Delsarte–Yudin bounds for 20 particles on a circle with the double-Gaussian potential exp(−2.5r²) − 0.25 exp(−0.625r²)

N = 20 classical particles lie on the unit circle in ℝ², and r is the chord between two. The energy E sums exp(−2.5r²) − 0.25 exp(−0.625r²) over all 190 pairs, and E₀ is its minimum. Particles may coincide.

Bounds, including those on the energy's second difference in N, are rounded outwards (lower ones down, upper ones up). Gaps and the slack on the trial come from the printed bounds.

Write exp(−2.5r²) − 0.25 exp(−0.625r²) as f(t), with t = x·y = 1 − r²/2. For a pair at the angle θ put P_k(t) = cos kθ. By the addition theorem, each structure factor S_k = 1 + (1/10) Σ_pairs P_k(t) is a sum of squares. For h = Σ c_k P_k,
E = 200 c₀ − 10 h(1) + Σ_pairs (f − h) + 10 Σ_(k≥1) c_k S_k,
so E₀ ≥ 200 c₀ − 10 h(1) if h ≤ f and c₁, c₂, … ≥ 0. Numerically f = 0.0811 + 0.220 P₁ + 0.204 P₂ + 0.133 P₃ + 0.0679 P₄ + 0.0290 P₅ + 0.0107 P₆ + 0.00346 P₇ + 0.000999 P₈ + … No coefficient with 1 ≤ k ≤ 20 is below −10⁻⁵.

Linear programs find h, and interval arithmetic proves h ≤ f. The dual optimum (uncertified) gives a particle w partners at each contact point t, and its first negative S_k shows the least degree worth trying next.
degree | t (w) with w ≥ 0.01 | f(t) | lower bound | next S_k ≤ −0.002 (k ≤ 30) | seconds
1 | 0.261 (19) | −0.074 | −14.2 | S₂ = −15 | 0.01
2 | −1 (6.5), 0.444 (12.5) | −0.02, −0.063 | −9.2 | S₃ = −18 | 0.04
3 | −0.716 (9.8), 0.657 (9.2) | −0.029, 0.017 | −1.27 | S₄ = −18 | 0.09
4 | −1 (3.9), −0.327 (7.8), 0.765 (7.2) | −0.02, −0.046, 0.122 | 4.34 | S₅ = −18 | 0.05
5 | −0.869 (6.6), −0.023 (6.5), 0.826 (5.9) | −0.024, −0.064, 0.218 | 7.09 | S₆ = −17 | 0.07
7 | −0.925 (4.9), −0.395 (4.9), 0.355 (4.8), 0.889 (4.3) | −0.022, −0.043, −0.072, 0.356 | 8.565 | S₈ = −17 | 0.06
9 | −0.952 (4), −0.596 (4), −0.02 (3.9), 0.557 (3.8), 0.919 (3.3) | −0.022, −0.034, −0.064, −0.035, 0.441 | 8.70731 | S₁₀ = −16 | 0.07
12 | −1 (1.5), …, −0.139 (3), 0.326 (3), 0.713 (2.9), 0.94 (2.5) | −0.02, …, −0.057, −0.073, 0.063, 0.509 | 8.71628 | S₁₃ = −15 | 0.08
30 | −1 (1), …, 0.309 (2), 0.588 (2), 0.809 (2), 0.951 (2) | −0.02, …, −0.074, −0.022, 0.188, 0.548 | 8.7163550 | – | 0.05

The best of 300 descents has, numerically, the same distances around every particle. Its pairs lie at t = −1 (×10), −0.951 (×20), −0.809 (×20), −0.588 (×20), −0.309 (×20), 0 (×20), 0.309 (×20), 0.588 (×20), 0.809 (×20), 0.951 (×20), where f = −0.02048, −0.02176, −0.02594, −0.03400, −0.04724, −0.06489, −0.07381, −0.02202, 0.1879, 0.5478 (at the unrounded t). Its S_k start 0, 0, 0, 0, 0, 0, 0, 0. Its verified energy gives 8.7163550 ≤ E₀ ≤ 8.7163551. Random positions average 15.406, so the correlation energy (the amount that the upper bound saves) is 6.690. Relative to the correlation energy, the gap is 343% at degree 1, 268% at 2, 149% at 3, 65% at 4, 24% at 5, 2.3% at 7, 0.14% at 9, 0.0011% at 12 and under 0.0001% at 30.

A short certificate is exactly
h = 0.081 + 0.21967 P₁ + 0.20404 P₂ + 0.13275 P₃ + 0.06781 P₄ + 0.02892 P₅ + 0.01062 P₆ + 0.00342 P₇ + 0.00096 P₈ + 0.00022 P₉,
with h ≤ f proved on 20 subintervals. It has h(1) = 0.74941 against f(1) = 0.75, so E₀ ≥ 8.7059. Its slack on the trial is 0.0105. From unrounded values, the S_k supply under 0.1% of that. The table shares out the rest, assigning the trial's pairs to the nearest local minimum of f − h.
t | P₁, P₂, P₃, P₄, P₅, P₆, P₇, P₈, P₉ | f | h | pairs | share of slack
−0.947 | −0.947, 0.794, −0.556, 0.26, 0.064, −0.381, 0.658, −0.865, 0.98 | −0.021868 | −0.021869 | 50 | 19.3%
−0.6 | −0.6, −0.28, 0.936, −0.843, 0.076, 0.752, −0.978, 0.422, 0.472 | −0.033498 | −0.033512 | 20 | 2.8%
−0.022 | −0.022, −0.999, 0.066, 0.996, −0.11, −0.991, 0.153, 0.985, −0.197 | −0.063647 | −0.063648 | 40 | 15.5%
0.551 | 0.551, −0.393, −0.984, −0.691, 0.222, 0.936, 0.81, −0.044, −0.858 | −0.036696 | −0.036706 | 40 | 22.0%
0.92 | 0.92, 0.693, 0.355, −0.04, −0.428, −0.748, −0.948, −0.997, −0.886 | 0.444111 | 0.444099 | 40 | 40.4%

The same h gives E₀ ≥ 0.0405N² − 0.374705N for every N.
N | lower | upper
18 | 6.37731 | 6.38525
19 | 7.50110 | 7.51027
20 | 8.7059 | 8.7163551
21 | 9.9916 | 10.0036
22 | 11.3584 | 11.3718
With the best bounds for 20, this puts E₀(21) − 2E₀(20) + E₀(19) between 0.059 and 0.082.